A moment hierarchy for Cr₈ as a ring of 8

All 8 sites are Cr³⁺ (s = 3/2). H = Σ J Sᵢ·Sⱼ over 8 bonds (model values, cm⁻¹):
J = 12 on 1–2, 1–8, 2–3, 3–4, 4–5, 5–6, 6–7, 7–8
It has 65,536 states and 16 site symmetries. Enclose its ground-state energy E₀.

Bounds are rounded outwards (lower ones down, upper ones up). Gaps and percentages come from the printed bounds.

Luttinger–Tisza. The matrix J has det(x − J) = x²(x + 24)(x − 24)(x² − 288)². Its lowest eigenvalue is −24, so J + μ ⪰ 0 for μ = 24. Then H + ½Σ μSᵢ² is a sum of squares, and E₀ ≥ −½Σ μ s(s+1) = −½(8×24×3.75) ≥ −360.00. With s² instead, unentangled states have ⟨H⟩ ≥ −216.00.

Or split H into solvable pieces and their symmetry images, and add up the minima. S(A) sums the spins on the sites A:
  6 S₁·S(2,8) ≥ −6×(3/2)×(3 + 1) = −36 [8 images]
Pairs in several pieces get their full J: 2×6 = 12 on 1–2 (and pairs equivalent by symmetry). So E₀ ≥ −8×36 = −288. Luttinger–Tisza's optimum would make 6 S₁·S(2,8) ≈ −45.0, below its minimum.

From above, couple spins of sizes a and b to c (a ⊗ b → c), step by step. In a coupled state Sᵢ acts as gᵢS(A) (projection theorem), with g = 1 at first. Joining A to B adds the energy K times the product S(A)·S(B), where K = Σ J gᵢgⱼ over the bonds between them:
  Align S(1,3) to 3: g = 1/2.
  Align S(4,6) to 3: g = 1/2.
  S(4,6) with S₅, 3 ⊗ 3/2 → 3/2: product (3.75 − 12 − 3.75)/2 = −6, K = 2×12×(1/2) = 12, energy −72; g scales by (12 − 6)/3.75 = 8/5 and −3/5.
  S(4,5,6) with S₈, 3/2 ⊗ 3/2 → 3: product (12 − 3.75 − 3.75)/2 = 2.25, K = 0, energy 0; g scales by 1/2 and 1/2.
  S(4,5,6,8) with S₇, 3 ⊗ 3/2 → 3/2: product (3.75 − 12 − 3.75)/2 = −6, K = 12×(2/5) + 12×(1/2) = 10.8, energy −64.8; g scales by (12 − 6)/3.75 = 8/5 and −3/5.
  S₂ with S(4…8), 3/2 ⊗ 3/2 → 3: product (12 − 3.75 − 3.75)/2 = 2.25, K = 0, energy 0; g scales by 1/2 and 1/2.
  S(1,3) with S(2,4…8), 3 ⊗ 3 → 0: product (0 − 12 − 12)/2 = −12, K = 2×12×(1/2)×(1/2) + 12×(2/5)×(1/2) + 12×(8/25)×(1/2) = 10.32, energy −123.84.
So E₀ ≤ −72 − 64.8 − 123.84 = −260.64, with S = 0.

Matrix-product states of spin 0 keeping 10, 30 and 44 multiplets (0.6 s) certify E₀ ≤ −275.13, −275.16 and −275.16. From below, minimize ⟨H⟩ over moments that obey ⟨O†O⟩ ≥ 0 for O in a growing span of operators, and two commutator conditions that any ground state meets. Quadratics are Sᵢ·Sⱼ, Sᵢ×Sⱼ and the symmetric traceless tensors SᵢᵃSⱼᵇ (also with i = j). Gaps are relative to the best trial energy, −275.16:
  the identity and the 8 spins, which is Luttinger–Tisza with the best μ (4 moments, <0.1 s): E₀ ≥ −360.00, gap 31%
  + quadratics on the 8 bonds (21 moments, <0.1 s): E₀ ≥ −279.51, gap 1.6%
  + quadratics on 16 pairs within distance 2 (37 moments, <0.1 s): E₀ ≥ −278.52, gap 1.2%
  + quadratics on all 28 pairs (42 moments, 0.1 s): E₀ ≥ −276.92, gap 0.64%
  + ⟨[H, Sᵢ·Sⱼ×Sₖ]⟩ = 0 (42 moments, 0.1 s): E₀ ≥ −276.85, gap 0.61%
  + ⟨[O†, [H, O]]⟩ ≥ 0 (42 moments, 0.4 s): E₀ ≥ −276.23, gap 0.39%
  + Sᵢ(Sⱼ·Sₖ) and Sᵢ·Sⱼ×Sₖ on connected sites (95 moments, 0.4 s): E₀ ≥ −275.45, gap 0.11%
So −34.432 ≤ E₀/8 ≤ −34.395. Entanglement gains at least −216 + 275.16 = 59.16 cm⁻¹, and the enclosure's width, 0.29, is 0.49% of that.

The quadratics gain 83.08 in reaching −276.92. That bound falls to −280.70 (5% of the gain lost) without Sᵢ·Sⱼ, falls to −319.72 (52% of the gain lost) without Sᵢ×Sⱼ and falls to −277.10 (under 1% of the gain lost) without the tensors.

Uncertified mean ⟨Sᵢ·Sⱼ⟩ in the last relaxation (trial state in brackets):
  distance 1: −2.87 (−2.87) on 8 pairs like 1–2
  distance 2: 1.95 (1.96) on 8 pairs like 1–3
  distance 3: −1.80 (−1.82) on 8 pairs like 1–4
  distance 4: 1.67 (1.69) on 4 pairs like 1–5
The pieces' gap of 4.7% arises as the trial state's unrounded correlations give 6 S₁·S(2,8) ≈ −34.4 against −36.

With ⟨H⟩ at most the trial energy, quadratics and commutators certify that in any ground state ⟨Sᵢ·Sⱼ⟩, averaged over the 8 pairs like 1–3, is in [1.88, 2], out of [−3.75, 2.25]. Likewise S(S+1) ≤ 0.5, so the total spin is 0. As no loop is frustrated, Lieb–Mattis agrees.